The spin of four strongly repelling electrons on an eight-dot piece of the triangular lattice

The dots, with one orbital each, lie on a triangular grid:

 1   2   3
   4   5
 6   7   8

The 13 nearest-neighbour bonds are 1–2–3, 4–5, 6–7–8, 1–4, 2–4, 2–5, 3–5, 4–6, 4–7, 5–7 and 5–8. The Hamiltonian is H = −t Σ hᵢⱼ + U Σ nᵢ↑nᵢ↓, where hᵢⱼ = Σσ (c†ᵢσ cⱼσ + h.c.) hops along a bond. Here t = −1, so energies are in units of |t|.

This finite Hubbard model holds four electrons, and E(S) is its lowest energy with total spin S. Which spin does the ground state have at large U, and from which U on can that be proved?

Each U that suffices for the proof is rounded up (after a tiny safety margin that can shift even round values), as are bounds marked ≤, and any U up to which a trial state wins is rounded down. Ratios and percentages come from the printed numbers.

The one-electron levels are −2, −1.64575, −1.41421, −1, 0, 1, 1.41421 and 3.64575. The fully polarized state fills the lowest four, for an energy of −6.0600 at any U. Let T be the hopping, P project on states with no doubly occupied dot, and Q = 1 − P. At U = ∞ only PTP is left.

S | multiplets in P | in Q | lowest of T | lowest of PTP
0 | 140 | 196 | −7.2915 | −5.7996
1 | 210 | 168 | −7.0600 | −5.7984
2 | 70 | 0 | −6.0600 | −6.0600

The quintet wins at U = ∞, and since that state feels no repulsion, its energy E* ≈ −6.0600 is an upper bound at every U. For another spin, let γ be the height of PTP above E*, and κ the depth of T below E*, so that Q(H − E*)Q ≥ U − κ. With B = QTP, the Schur complement shows that this spin lies above E* once U > κ + ‖B(PTP − E*)⁻¹B†‖, and more crudely once U > κ + ‖B‖²/γ. For S = 0 the crude value is about 1.2315 + 23.99/0.2604. Keeping all of QHQ gives the exact U at which the spin passes E*. Each value is rounded up and verified (0.2 s in all), and covers every larger U.

S | κ | γ | ‖B‖² | U that suffices: crude | with the resolvent | with all of QHQ
0 | 1.2315 | 0.2604 | 23.99 | 93.4 | 13.8 | 9.21
1 | 1.0000 | 0.2616 | 18.06 | 70.1 | 13.3 | 9.15

So the ground state is a quintet for every U ≥ 9.21. The crude test asks for 10 times that, and the resolvent for 1.50 times. Trial states show where full polarization fails. Moving the top electron to the lowest orbital with its spin reversed gains 1.0000, and costs U times the double occupancy Σ⟨nᵢ↑⟩⟨nᵢ↓⟩ = 4×0.234×0.083 + 2×0.437×0.333 ≈ 0.369. A Gutzwiller factor g on the doubly occupied amplitudes trades one for the other.

g | ⟨T⟩ − E* ≤ | double occupancy ≤ | beats E* for U <
1 | −0.9999 | 0.36943 | 2.70
0.7 | −0.8653 | 0.22304 | 3.87
0.5 | −0.5799 | 0.12776 | 4.53
0.3 | −0.1033 | 0.05009 | 2.06
0.2 | 0.2046 | 0.02290 | never

The best state with one reversed spin beats E* up to U = 9.14, and one with S = 0 up to 9.2. The threshold for full polarization therefore lies between 9.2 and 9.21. The table's best Gutzwiller state gets to 49% of the latter. Uncertified values of E(S) − E*, for the spins that depend on U, are:

U | S = 0 | S = 1
0.5 | −0.944 | −0.831
1 | −0.741 | −0.691
2 | −0.489 | −0.482
5 | −0.163 | −0.165
10 | 0.018 | 0.020
20 | 0.130 | 0.133

Other electron numbers N < 8 go the same way.

N | E* | other S | κ | γ | ‖B‖² | U with the resolvent | with all of QHQ
2 | −3.6458 (S = 1) | 0 | 0.3542 | 0.4242 | 15.77 | 6.25 | 2.25
3 | −5.0600 (S = 3/2) | 1/2 | 0.5858 | 0.2379 | 17.02 | 7.08 | 3.15
5 | −6.0600 (S = 5/2) | 1/2 | 2.6457 | 0.3454 | 24.39 | 18.7 | 13.9
5 | the same | 3/2 | 2.0000 | 0.1999 | 18.15 | 20.9 | 16.9
6 | −5.1277 (S = 0) | 1 | 4.5780 | 0.0082 | 24.51 | 806 | 799
6 | the same | 2 | 2.9323 | 0.0283 | 17.66 | 169 | 165
6 | the same | 3 | −0.0677 | 0.0677 | 0.00 | 0 | 0
7 | −3.6458 (S = 7/2) | 1/2 | 7.4741 | 0.2054 | 27.70 | 51.7 | 43.1
7 | the same | 3/2 | 6.0599 | 0.1248 | 23.93 | 55.8 | 48.6
7 | the same | 5/2 | 3.4142 | 0.0595 | 16.53 | 55 | 50.4